The mixture A₄BC in a three-dimensional trap, with Gaussian forces

Four bosons A of mass 1, one particle B of mass 1 and one particle C of mass 1 move in ℝ³, each with p²/2m + ½mx² (ħ = ω = 1). A pair at distance r has V = −2 exp(−r²/2.25) for AA, V = −exp(−r²/2.25) for AB, V = exp(−r²/2.25) for AC and V = 2 exp(−r²/2.25) for BC. E is the ground-state energy.

Bounds, including those on the pairs' levels, are rounded outwards (lower ones down, upper ones up). The gap and percentages come from the printed numbers.

The total mass is 4 + 1 + 1 = 6. Post's identity makes H − 3/2 a sum of pair terms ½wp² + ½kr² + V, with k = mm′/6 and w = (m + m′)²/(6mm′). Bazley's projection certifies their levels.
pair | number | k | w | √(wk) | first order | level ≥
AA | 6 | 1/6 | 2/3 | 0.3333 | 0.5000 − 0.7704 | −0.5489
AB | 4 | 1/6 | 2/3 | 0.3333 | 0.5000 − 0.3852 | 0.0355
AC | 4 | 1/6 | 2/3 | 0.3333 | 0.5000 + 0.3852 | 0.8010
BC | 1 | 1/6 | 2/3 | 0.3333 | 0.5000 + 0.7704 | 0.9725
So E ≥ 1.5 − 6 × 0.5489 + 4 × 0.0355 + 4 × 0.8010 + 0.9725 = 2.5251.

The internal kinetic energy of A₄ can be reshared, since any normalized mix of pᵢ − P/N, pⱼ − P′/N′ and two species' relative momentum is conjugate to r, with P and P′ their total momenta. A share s from N bosons of total mass M gives like pairs w = 4s/M, and n unlike pairs √w = Σ√(s(N − 1)²/Mn) + √((M + M′)²/6MM′n). A gives 0.861 (was 2/3) to AA, 0.123 (was 1/6) to AB and 0.016 (was 1/6) to AC (0.32 s to optimize).
pair | w, rounded down | √(wk) | first order | level ≥
AA | 0.861 × 1 ≥ 0.86100 | 0.3788 | 0.5682 − 0.7017 | −0.3900
AB | [√(0.123 × 9/16) + √(25/96)]² ≥ 0.59806 | 0.3157 | 0.4736 − 0.4000 | −0.0092
AC | [√(0.016 × 9/16) + √(25/96)]² ≥ 0.36624 | 0.24706 | 0.3706 + 0.4681 | 0.7172
BC | 2/3 ≥ 0.66666 | 0.3333 | 0.5000 + 0.7704 | 0.9725
Now E ≥ 1.5 − 6 × 0.3900 − 4 × 0.0092 + 4 × 0.7172 + 0.9725 = 2.9645.

From above take exp(−½Σar²), with a = 0.41 for AA, 0.3 for AB, 0.088 for AC and 0.045 for BC. A pair has ⟨r²⟩ = (3/2)R and ⟨exp(−r²/2.25)⟩ = (1 + R/2.25)^(−3/2), where R is its resistance in a network of conductances a. Modes within A have stiffness 4 × 0.41 + 1 × 0.3 + 1 × 0.088 = 2.028. Energies are rounded up.
pair | R | (3/4)a(1/m + 1/m′) | (3/4)kR | ⟨V⟩ | all such pairs
AA | 2/2.028 ≈ 0.9862 | 0.6150 | 0.1233 | −1.1594 | −2.5266
AB | (3/4)/2.028 + 1/1.240 ≈ 1.1763 | 0.4500 | 0.1471 | −0.5321 | 0.2600
AC | (3/4)/2.028 + 1/0.3954 ≈ 2.899 | 0.1320 | 0.3624 | 0.2889 | 3.1332
BC | 1/0.3172 ≈ 3.153 | 0.0675 | 0.3942 | 0.5375 | 0.9992
With the centre of mass, E ≤ 3.3658.

So 2.9645 ≤ E ≤ 3.3658. The gap 0.4013 is 3.7% of the trial state's Σ|⟨V⟩| = 10.8, and resharing closed 52% of Post's. Gaussians of the unrounded widths overshoot the reshared levels by totals of 0.0521 for AA, 0.0220 for AB, 0.1154 for AC and 0.1178 for BC, leaving 0.0940 for the trial state's extra kinetic energy and rounding. Attraction wins, as E is below the free 9. Without the trap this state has internal energy −1.306 or less, so some of the atoms bind by themselves.

Changing only AB gives:
V for AB | A's share to AB | Post | reshared | upper
exp(−r²/2.25) | 0.019 | 5.587 | 6.330 | 6.702
−0.5 exp(−r²/2.25) | 0.082 | 3.529 | 4.029 | 4.377
−2 exp(−r²/2.25) | 0.203 | 0.187 | 0.619 | 1.109